Pairing of 14 active neutrons in the orbits above ¹⁰⁰Sn: quasi-spin bounds

Above a frozen core, the model keeps five levels (d5/2, g7/2, s1/2, d3/2, h11/2) at ε = 0, 0.2, 2.4, 2.6, 3 MeV, with room for Ω = 3, 4, 1, 2, 6 time-reversed pairs. All 14 neutrons are paired (seniority 0). With p_j pairs in level j, and S₊ = Σ S_j₊ creating a pair in any state,
H = 0.4 p₂ + 4.8 p₃ + 5.2 p₄ + 6 p₅ − G S₊S₋, G = 0.3 MeV.
Bound the lowest energy E in this sector.

Bounds are rounded outwards (lower ones down, upper ones up), and the terms that go into them to the safe side. Gaps come from the printed numbers, unless stated otherwise.

The levels are quasi-spins 3/2, 2, 1/2, 1, 3, with S_j₊S_j₋ = p_j(Ω_j − p_j + 1). The Fermi sea p = (3, 4, 0, 0, 0) gives E ≤ 1.6 − 0.3·(3·1 + 4·1) = −0.5. The total quasi-spin is ≤ 8, so its Casimir gives S₊S₋ ≤ 7·10 = 70 and E ≥ 1.6 − 0.3·70 = −19.4. The state φ that attains 70 fills each level to 7/16, and has energy (7/16)·52.8 − 21 ≤ 2.10.

Schur complement. The state φ draws 7 of 16 places without replacement, so its energy variance is (7·9/15)·[293.76/16 − (52.8/16)²] ≤ 31.374. Orthogonal to φ the quasi-spin is ≤ 7, so S₊S₋ ≤ 6·9 and H ≥ 1.6 − 0.3·54 = −14.6. The lower root of (2.1 − E)(−14.6 − E) = 31.374 gives E ≥ −16.31.

Cauchy–Schwarz. With weights w = 0.23, 0.29, 0.07, 0.13, 0.28 of sum 1, S₊S₋ ≤ Σ S_j₊S_j₋/w_j, so H ≥ Σ f_j(p_j) with convex f_j:
f₁ = −(0.3/0.23) p(4 − p), increments −3.91, −1.30, 1.30
f₂ = 0.4 p − (0.3/0.29) p(5 − p), increments −3.74, −1.67, 0.40, 2.47
f₃ = 4.8 p − (0.3/0.07) p(2 − p), increments 0.51
f₄ = 5.2 p − (0.3/0.13) p(3 − p), increments 0.58, 5.20
f₅ = 6 p − (0.3/0.28) p(7 − p), increments −0.43, 1.71, 3.86, 6.00, 8.14, 10.29
The 7 smallest increments end at 0.51 (next: 0.58) and give p = (2, 3, 1, 0, 1), so E ≥ −5.218 − 5.007 + 0.514 + 0 − 0.429 ≥ −10.14.

Barta. No off-diagonal element of H is positive, so E is at least the least local energy Hψ/ψ of any ψ > 0. With the amplitude Π x_j^p_j on each placement of the 7 pairs, Hψ/ψ = Σ 2ε_j p_j − G[7 + (Σ p_j/x_j)(Σ (Ω_j − p_j) x_j)]. For x = 1, 1, 0.4, 0.38, 0.35, the five lowest of the 105 fillings p and the highest are
(3, 4, 0, 0, 0): 1.6 − 0.3·(7 + 7·3.26) ≥ −7.35
(0, 0, 1, 2, 4): 39.2 − 0.3·(7 + 19.192·7.7) ≥ −7.24
(0, 0, 0, 2, 5): 40.4 − 0.3·(7 + 19.549·7.75) ≥ −7.16
(0, 0, 1, 1, 5): 40 − 0.3·(7 + 19.4173·7.73) ≥ −7.13
(0, 0, 0, 1, 6): 41.2 − 0.3·(7 + 19.775·7.78) ≥ −7.06
(0, 4, 0, 0, 3): 19.6 − 0.3·(7 + 12.5715·5.21) ≥ −2.15
So E ≥ −7.35.

Two-level pieces. Write H as a sum of four pieces, each with one step of the spectrum and a share of G, so that E is at least the sum of their minima. With q pairs above level k, a piece is tridiagonal in q, for two quasi-spins that Perron–Frobenius makes maximal.
k | piece | quasi-spins | q | lowest ≥
1 | 0.4 q − 0.006 S₊S₋ | 3/2, 13/2 | 4 to 7 | 1.328
2 | 4.4 q − 0.24 S₊S₋ | 7/2, 9/2 | 0 to 7 | −4.812
3 | 0.4 q − 0.021 S₊S₋ | 4, 4 | 0 to 7 | −0.568
4 | 0.8 q − 0.033 S₊S₋ | 5, 3 | 0 to 6 | −1.231
Piece 1 has diagonal (1.342, 1.706, 2.094, 2.506) and off-diagonal −0.006·(√135, √192, √147). Shifted by −1.328, its pivots are 0.0140, 0.0309, 0.542, 1.2 > 0.
Piece 2 has diagonal (−1.68, −0.64, 1.36, 4.32, 8.24, 13.12, 18.96, 25.76) and off-diagonal −0.24·(√63, √192, √315, √384, √375, √288, √147). Shifted by 4.812, its pivots are 3.13, 3.01, 2.50, 1.88, 1.29, 1.16, 9.42, 30 > 0.
Piece 4 has diagonal (−0.924, −0.388, 0.28, 1.08, 2.012, 3.076, 4.272) and off-diagonal −0.033·(√168, √300, √360, √336, √240, √108). Shifted by 1.231, its pivots are 0.307, 0.247, 0.189, 0.233, 1.67, 4.15, 5.5 > 0.
Summing all four, E ≥ −5.29.

The projected BCS state (S₁₊ + 0.92 S₂₊ + 0.31 S₃₊ + 0.28 S₄₊ + 0.24 S₅₊)⁷|0⟩/7! has a squared norm of about 5.62, the t⁷ coefficient of (1 + t)³ (1 + 0.8464 t)⁴ (1 + 0.0961 t) (1 + 0.0784 t)² (1 + 0.0576 t)⁶. It has ⟨p⟩ ≈ 2.40, 3.08, 0.233, 0.392, 0.898 and, from unrounded values, Σ 2ε_j⟨p_j⟩ ≤ 9.7762 and ⟨S₊S₋⟩ ≥ 47.5394, so E ≤ 9.7762 − 0.3·47.5394 ≤ −4.485. Barta's least and greatest local energies Hψ/ψ for a converged ψ > 0 (105 components, 20 ms) give −4.536 ≤ E ≤ −4.535, with ⟨p⟩ ≈ 2.41, 3.09, 0.222, 0.387, 0.893. That upper bound is a gain of 4.035 MeV on the sea, of which this projected state misses 1.2%.

The column G = 0.3 gives the gap from each lower bound above to −4.535, as a share of that gain. The other two use their own gains, and retuned, unrounded bounds.
method | G = 0.075 | G = 0.3 | G = 1.2 | time
Casimir | 5660% | 368% | 36% | <1 ms
Schur | 5956% | 292% | 9.4% | <1 ms
Cauchy–Schwarz | 736% | 139% | 52% | 50 ms
Barta | 466% | 70% | 2.0% | 30 ms
two-level pieces | 31% | 19% | 0.43% | 70 ms